Charge transfer with three strictly correlated electrons on 10 sites of a diamond lattice

A finite lattice model has three electrons, at most two per site. With coordinates in units of 1/√3, the sites are A (6,2,0), B (5,3,1), C (4,2,2), D (1,1,3), E (3,3,3), F (0,0,4), G (2,2,4), H (4,4,4), J (1,3,5), K (3,5,5). The Coulomb pair energy 120/r is rounded to w = 120, 73, 63, 48, 42, 37, 35, 32, 29, 28 at squared distances r² = 1, 8/3, 11/3, 19/3, 8, 32/3, 35/3, 43/3, 17, 56/3. A pair on one site has w = 180. For 0 ≤ x ≤ 0.9 the mean occupations are ρ = A 0.9 − x, B 0.9 − x, C 0.4, D 0.1, E 0.3, F x, G 0.1, H 0.2, J x, K 0.1. A plan is a mixture of configurations (lists of occupied sites) with these means, and V(x) is the least mean repulsion of any plan.

The pair energies are
    A   B   C   D   E   F   G   H   J   K
A 180 120  73  35  48  28  37  42  29  32
B     180 120  42  73  32  48  63  37  42
C         180  63 120  42  73  73  48  48
D             180  73 120 120  48  73  42
E                 180  48 120 120  73  73
F                     180  73  37  63  35
G                         180  73 120  63
H                             180  63 120
J                                 180  73
K                                     180

Lower bounds. For a potential u on the sites, let c be the least of repulsion minus summed u over the 210 configurations. Averaging over a plan gives V(x) ≥ c + Σ u_i ρ_i(x), a line of slope u_F + u_J − u_A − u_B. Each u below is optimal at the stated x, and a configuration that attains c is in brackets.
1. At x = 0, u = (119, 176, 139, 23, 67, 0, 31, 51, 11, 16) has c = 313 − 434 = −121 (ABC) and Σuρ = 358.4 − 284x, so V ≥ 237.4 − 284x.
2. At x = 0.9, u = (0, 15, 37, 60, 68, 39, 83, 47, 63, 35) has c = 137 − 123 = 14 (ADJ) and Σuρ = 75.9 + 87x, so V ≥ 89.9 + 87x.
3. Lines 1 and 2 cross at x ≈ 0.40, where u = (81, 110, 77, 21, 77, 0, 48, 56, 26, 29) has c = 205 − 239 = −34 (ABG) and Σuρ = 246.8 − 165x, so V ≥ 212.8 − 165x.
4. Lines 1 and 3 cross at x ≈ 0.21, where u = (88, 143, 107, 21, 66, 0, 30, 45, 11, 14) has c = 241 − 297 = −56 (ABE) and Σuρ = 286 − 220x, so V ≥ 230 − 220x.
5. Lines 2 and 3 cross at x ≈ 0.49, where u = (0, 29, 49, 22, 49, 1, 49, 28, 27, 1) has c = 150 − 76 = 74 (ACJ) and Σuρ = 73.2 − x, so V ≥ 147.2 − x.
6. Lines 1 and 4 cross at x ≈ 0.12, where u = (94, 150, 113, 22, 66, 0, 30, 50, 11, 15) has c = 197 − 266 = −69 (ABD) and Σuρ = 301.3 − 233x, so V ≥ 232.3 − 233x.
7. Lines 3 and 4 cross at x ≈ 0.31, where u = (88, 117, 81, 21, 81, 0, 45, 60, 26, 29) has c = 241 − 286 = −45 (ABE) and Σuρ = 262.7 − 179x, so V ≥ 217.7 − 179x.
8. Lines 2 and 5 cross at x ≈ 0.65, where u = (0, 29, 50, 54, 81, 34, 81, 59, 60, 32) has c = 124 − 115 = 9 (AEF) and Σuρ = 98.9 + 65x, so V ≥ 107.9 + 65x.
9. Lines 4 and 6 cross at x ≈ 0.18, where u = (92, 146, 110, 21, 65, 0, 29, 48, 10, 13) has c = 197 − 259 = −62 (ABD) and Σuρ = 293.6 − 228x, so V ≥ 231.6 − 228x.
10. Lines 5 and 8 cross at x ≈ 0.60, where u = (0, 29, 50, 23, 50, 3, 50, 28, 29, 1) has c = 150 − 79 = 71 (ACJ) and Σuρ = 74.1 + 3x, so V ≥ 145.1 + 3x.
11. Lines 2 and 8 cross at x ≈ 0.82, where u = (0, 17, 39, 55, 70, 34, 80, 49, 60, 32) has c = 124 − 104 = 20 (AEF) and Σuρ = 78.4 + 77x, so V ≥ 98.4 + 77x.
12. Lines 6 and 9 cross at x = 0.14, where u = (93, 148, 112, 22, 66, 0, 30, 49, 11, 14) has c = 197 − 263 = −66 (ABD) and Σuρ = 297.9 − 230x, so V ≥ 231.9 − 230x.
13. Lines 5 and 10 cross at x ≈ 0.53, where u = (0, 29, 49, 22, 49, 2, 49, 28, 28, 1) has c = 150 − 77 = 73 (ACJ) and Σuρ = 73.2 + x, so V ≥ 146.2 + x.
14. Lines 8 and 11 cross at x ≈ 0.79, where u = (0, 28, 49, 54, 80, 34, 80, 59, 60, 32) has c = 124 − 114 = 10 (AEF) and Σuρ = 97.2 + 66x, so V ≥ 107.2 + 66x.

Upper bounds. At both ends, and wherever the highest line changes, a plan attains it:
x = 0: 0.3 ABE + 0.2 ABC + 0.1 ABD + 0.1 ABG + 0.1 ABH + 0.1 ACH + 0.1 BCK costs 0.3·241 + 0.2·313 + 0.1·197 + 0.1·205 + 0.1·225 + 0.1·188 + 0.1·210 = 237.4.
Lines 1 and 6, x = 5.1/51 = 0.1: 0.3 ABE + 0.1 ABD + 0.1 ABG + 0.1 ABH + 0.1 ACH + 0.1 ACK + 0.1 BCF + 0.1 BCJ costs 0.3·241 + 0.1·197 + 0.1·205 + 0.1·225 + 0.1·188 + 0.1·153 + 0.1·194 + 0.1·205 = 209.
Lines 6 and 12, x = 0.4/3 = 2/15: 0.3 ABE + 2/15 ACH + 2/15 BCF + 0.1 ABG + 0.1 ABJ + 0.1 ACK + 1/15 BDH + 1/30 ABD + 1/30 BCJ costs 0.3·241 + (2/15)·188 + (2/15)·194 + 0.1·205 + 0.1·186 + 0.1·153 + (1/15)·153 + (1/30)·197 + (1/30)·205 = 6037/30.
Lines 12 and 9, x = 0.3/2 = 0.15: 0.3 ABE + 0.15 BCF + 0.1 ABG + 0.1 ABJ + 0.1 ACH + 0.1 ACK + 0.1 BDH + 0.05 ACJ costs 0.3·241 + 0.15·194 + 0.1·205 + 0.1·186 + 0.1·188 + 0.1·153 + 0.1·153 + 0.05·150 = 197.4.
Lines 9 and 4, x = 1.6/8 = 0.2: 0.3 ABE + 0.2 ACJ + 0.1 ABG + 0.1 ACK + 0.1 BCF + 0.1 BDH + 0.1 BFH costs 0.3·241 + 0.2·150 + 0.1·205 + 0.1·153 + 0.1·194 + 0.1·153 + 0.1·132 = 186.
Lines 4 and 7, x = 12.3/41 = 0.3: 0.3 ACJ + 0.2 BEF + 0.1 ABE + 0.1 ABG + 0.1 ACK + 0.1 BDH + 0.1 BFH costs 0.3·150 + 0.2·153 + 0.1·241 + 0.1·205 + 0.1·153 + 0.1·153 + 0.1·132 = 164.
Lines 7 and 3, x = 4.9/14 = 0.35: 0.3 ACJ + 0.25 BEF + 0.1 ABG + 0.1 ACK + 0.1 BDH + 0.1 BFH + 0.05 AEJ costs 0.3·150 + 0.25·153 + 0.1·205 + 0.1·153 + 0.1·153 + 0.1·132 + 0.05·150 = 155.05.
Lines 3 and 5, x = 65.6/164 = 0.4: 0.4 ACJ + 0.2 BEF + 0.1 AEF + 0.1 BDH + 0.1 BFH + 0.1 BGK costs 0.4·150 + 0.2·153 + 0.1·124 + 0.1·153 + 0.1·132 + 0.1·153 = 146.8.
Lines 5 and 13, x = 1/2 = 0.5: 0.2 ACJ + 0.2 AEJ + 0.1 BDJ + 0.1 BEF + 0.1 BFG + 0.1 BFH + 0.1 CFH + 0.1 CFK costs 0.2·150 + 0.2·150 + 0.1·152 + 0.1·153 + 0.1·153 + 0.1·132 + 0.1·152 + 0.1·125 = 146.7.
Lines 13 and 10, x = 1.1/2 = 0.55: 0.25 AEJ + 0.2 CFH + 0.1 ACJ + 0.1 BDJ + 0.1 BFG + 0.1 BFJ + 0.1 CFK + 0.05 BEF costs 0.25·150 + 0.2·152 + 0.1·150 + 0.1·152 + 0.1·153 + 0.1·132 + 0.1·125 + 0.05·153 = 146.75.
Lines 10 and 8, x = 37.2/62 = 0.6: 0.3 AEJ + 0.2 CFH + 0.1 BDJ + 0.1 BFG + 0.1 BFJ + 0.1 CFJ + 0.1 CFK costs 0.3·150 + 0.2·152 + 0.1·152 + 0.1·153 + 0.1·132 + 0.1·153 + 0.1·125 = 146.9.
Lines 8 and 14, x = 0.7: 0.2 AEJ + 0.2 CFJ + 0.1 BDJ + 0.1 BFJ + 0.1 CFH + 0.1 CFK + 0.1 EFJ + 0.1 FGH costs 0.2·150 + 0.2·153 + 0.1·152 + 0.1·132 + 0.1·152 + 0.1·125 + 0.1·184 + 0.1·183 = 153.4.
Lines 14 and 11, x = 8.8/11 = 0.8: 0.3 CFJ + 0.2 EFJ + 0.1 AEJ + 0.1 BDJ + 0.1 CFK + 0.1 FGH + 0.1 FHJ costs 0.3·153 + 0.2·184 + 0.1·150 + 0.1·152 + 0.1·125 + 0.1·183 + 0.1·163 = 160.
Lines 11 and 2, x = 8.5/10 = 0.85: 0.35 CFJ + 0.3 EFJ + 0.1 FHJ + 0.05 AGK + 0.05 BDJ + 0.05 CFK + 0.05 DHJ + 0.05 FGH costs 0.35·153 + 0.3·184 + 0.1·163 + 0.05·132 + 0.05·152 + 0.05·125 + 0.05·184 + 0.05·183 = 163.85.
x = 0.9: 0.4 CFJ + 0.3 EFJ + 0.1 DHJ + 0.1 FGK + 0.1 FHJ costs 0.4·153 + 0.3·184 + 0.1·184 + 0.1·171 + 0.1·163 = 168.2.
Mixing neighbouring plans attains it in between, so V is exact throughout. Its greatest sag below its end-to-end chord is 59.84, and relative to that the largest gap was 38% with 2 lines, 24% with 3 or 4, 6.1% with 5 to 7, 0.53% with 8 to 10 and 0.15% with 11 to 13.

At a kink two potentials are optimal, so their difference stops a combination of counts n from fluctuating:
x | slope | in every optimal plan
0.1 | −284 → −233 | n(FJ) − 24n(A) − 25n(BC) = −49, and also n(ABC) = 2
2/15 | −233 → −230 | 2n(B) + n(ACHK) = 3
0.15 | −230 → −228 | n(F) − n(BC) = −1
0.2 | −228 → −220 | 5n(A) + 4n(BCH) + n(DF) = 9, and also n(ABCH) = 2
0.3 | −220 → −179 | 41n(BC) + 15n(ADF) = 56
0.35 | −179 → −165 | 3n(G) − 4n(CEH) − 7n(AB) = −11, and also n(ABCEH) = 2
0.4 | −165 → −1 | 29n(DFGJ) − 53n(AB) = −24
0.5 | −1 → 1 | n(FJ) = 1
0.55 | 1 → 3 | n(ABHK) = 1
0.6 | 3 → 65 | n(ABC) = 1
0.7 | 65 → 66 | n(BCEG) = 1
0.8 | 66 → 77 | n(D) − 10n(CEH) − 11n(B) = −10, and also n(BCEH) = 1
0.85 | 77 → 87 | 7n(DF) + 5n(GJK) + 2n(A) = 12, and also n(ABCEH) = 1
For any bias b between −165 and −1, V(x) − bx is least at x = 0.4.